Delsarte–Yudin and Cohn–Woo three-point bounds for 17 particles on the sphere S⁵ with the Yukawa repulsion exp(−3r)/r

N = 17 classical particles lie on the unit sphere in ℝ⁶, and r is the chord between two. The energy E sums exp(−3r)/r over all 136 pairs, and E₀ is its minimum.

Bounds are rounded outwards (lower ones down, upper ones up). The percentages that pairs and triples leave or close come from the printed bounds.

Write exp(−3r)/r as f(t), with t = x·y = 1 − r²/2. The zonal polynomials of S⁵ are P₁ = t, P₂ = (6t² − 1)/5, P₃ = (8t³ − 3t)/5, P₄ = (80t⁴ − 48t² + 3)/35, … By the addition theorem, each structure factor S_k = 1 + (2/17) Σ_pairs P_k(t) is a sum of squares. For h = Σ c_k P_k,
E = 144.5 c₀ − 8.5 h(1) + Σ_pairs (f − h) + 8.5 Σ_(k≥1) c_k S_k,
so E₀ ≥ 144.5 c₀ − 8.5 h(1) if h ≤ f and c₁, c₂, … ≥ 0.

Where should h touch f? The uniform moments are ⟨t^j⟩ = 0, 1/6, 0, 1/16, … If S₁ to S_m vanished, a particle's 16 partners would have Σ t^j = 17⟨t^j⟩ − 1 = −1, 11/6, −1, 1/16, … up to j = m. Rule m, the Gauss or Radau quadrature for these sums, puts w partners at each root t of a polynomial. As f's derivatives are nonnegative, its Hermite interpolant there is an h ≤ f. Each has c_k ≥ 0, and proves E₀ ≥ 8.5 Σ w f. The last column is the rule's own 1 + Σ w P_(m+1)(t), which no real configuration can make negative. All entries are calculated from the unrounded t and w.
m | polynomial | t (w) | f(t) | lower bound | S_(m+1)
1 | 16t + 1 | −1/16 (16) | 0.008651 | 1.176 | −2.1
2 | (t + 1)(18t − 1) | −1 (1.79), 1/18 (14.21) | 0.001239, 0.01178 | 1.442 | −1.3
3 | 12t² + 6t − 1 | −0.632 (4.07), 0.132 (11.93) | 0.002451, 0.01457 | 1.5619 | 1.3
At m = 4, the rule has a root outside (−1, 1). Rule 3 has S₅ = 2.0, S₆ = 0.51, S₇ = 0.52, S₈ = 1.3, S₉ = 1.1, and nothing negative up to k = 16, so by duality those degrees add nothing.

For an explicit h of degree 3, round the nodes to −0.6, −0.6, 0.1, 0.1 (doubled where h is tangent). Calculated unrounded and shown to 6 decimals, f's divided differences are
order 0: 0.002611, 0.002611, 0.013316, 0.013316
order 1: 0.005194, 0.015293, 0.037172
order 2: 0.014427, 0.031256
order 3: 0.024042
h = 0.002611 + 0.005194(t + 0.6) + 0.014427(t + 0.6)² + 0.024042(t + 0.6)²(t − 0.1)
= 0.010055 + 0.028276t + 0.040873t² + 0.024042t³
= 0.016867 + 0.037292 P₁ + 0.034061 P₂ + 0.015027 P₃.
Here f − h = (t + 0.6)²(t − 0.1)² f⁽⁴⁾(ξ)/24 ≥ 0, h(1) = 0.103247 and E₀ ≥ 1.559.

Could real particles follow rule 3? Call its shells A, B. The polynomials ℓ_a = Σ ℓ_ak P_k that are 1 on shell a and 0 on the others are 0.1727 − 1.3093 P₁, 0.8273 + 1.3093 P₁. Sums of their products would be uniform averages, so a pair in shell c, at t, would carry 17 Σ ℓ_ak ℓ_bk P_k(t)/n_k − ℓ_a(1)δ_bc − ℓ_b(1)δ_ac triangles with the other sides a and b, where n_k = 1, 6 counts harmonics. The table uses the unrounded t and ℓ.
ab on c | Gram determinant | count
AA on A | −0.702 | −0.289
AB on A | 0.289 | 3.361
BB on A | 0.544 | 8.567
AA on B | 0.289 | 1.147
AB on B | 0.544 | 2.925
BB on B | 0.952 | 8.003
The count is negative for AA on A. About one particle, each of its B partners would see others at azimuthal cosines −0.661 (×2.925), 0.117 (×8.003), so (from the unrounded values) their structure factors on S⁴ would start 0, 0, 0.3, 1.41, 1.97, 0.38.

For three distinct particles x, y, z let u = x·y, v = x·z, p = y·z − uv and q = (1 − u²)(1 − v²). The zonal polynomials of the azimuths about x become Q₀ = 1, Q₁ = p, Q₂ = (5p² − q)/4, Q₃ = (7p³ − 3pq)/4, Q₄ = (21p⁴ − 14p²q + q²)/8, Q₅ = (33p⁵ − 30p³q + 5pq²)/8, … Averaged over triples, M_k[i, j] = 15⟨u^i v^j Q_k⟩ + ⟨u^(i+j) (1 − u²)^k⟩ is positive semidefinite, by the same addition theorem, and the Gram determinant requires q ≥ p². A semidefinite program adds this up to total degree D, and interval arithmetic verifies its bound.
D | moments | nearest shells t (w) with w > 0.06, uncertified | lower bound | seconds
6 | 22 | −1 (0.2), −0.61 (3.8), −0.04 (1.8), 0.15 (10.2) | 1.5714 | 0.1
8 | 40 | −0.64 (3.6), −0.28 (1.2), 0.14 (10.4), 0.3 (0.7) | 1.5914 | 0.5
10 | 66 | −0.77 (0.4), −0.59 (3.8), −0.03 (2.1), 0.17 (9.6) | 1.5924 | 0.4
12 | 101 | −0.8 (0.2), −0.59 (4.1), −0.33 (0.4), 0.03 (1.6), 0.16 (9.8) | 1.5928 | 1.2
14 | 146 | −0.68 (0.4), −0.57 (4.2), −0.02 (0.5), 0.16 (10.8), 0.28 (0.1) | 1.5929 | 12
16 | 203 | −0.58 (4.7), 0.15 (11.3) | 1.5930 | 16

The best of 1000 numerical descents has, numerically, 3 kinds of site (10 + 5 + 2). Its pairs lie at t = −0.791 (×1), −0.736 (×5), −0.618 (×20), −0.437 (×10), −0.092 (×10), −0.068 (×10), 0.135 (×10), 0.161 (×10), 0.179 (×10), 0.183 (×20), 0.187 (×20), 0.216 (×10), where f = 0.001807, 0.002003, 0.002521, 0.003644, 0.008034, 0.008523, 0.01469, 0.01582, 0.01671, 0.01688, 0.01713, 0.01864 (at the unrounded t). Its verified energy gives 1.5930 ≤ E₀ ≤ 1.6031. Pairs alone leave 2.6% of the upper bound. Triples close 23.1% of that at D = 6, 71.6% at D = 8, 74.0% at D = 10, 75.0% at D = 12, 75.2% at D = 14 and 75.5% at D = 16, leaving 0.63%.

At D = 8 the gain over pairs (uncertified) falls to 56% without M₀, 32% without M₁ and 70% without M₂. It stays above 95% without any one of q ≥ p², M₃ and M₄. At D = 16, S₁ to S₅ are 0, 0, 0.22, 1.1, 2.0 in the relaxed optimum (where 0 means under 10⁻⁴) and 9.5×10⁻⁶, 0.0032, 0.17, 1.3, 1.8 in the trial. On the trial, the certificate's slack comes from penalized triangles (60%), M₂ (16%), M₁ (14%), M₃ (7%) and smaller terms (3%). No pair's slack can exceed the gap, so interval bounds on it show that a ground state has every r in [0.43, 0.48] or [0.87, 2].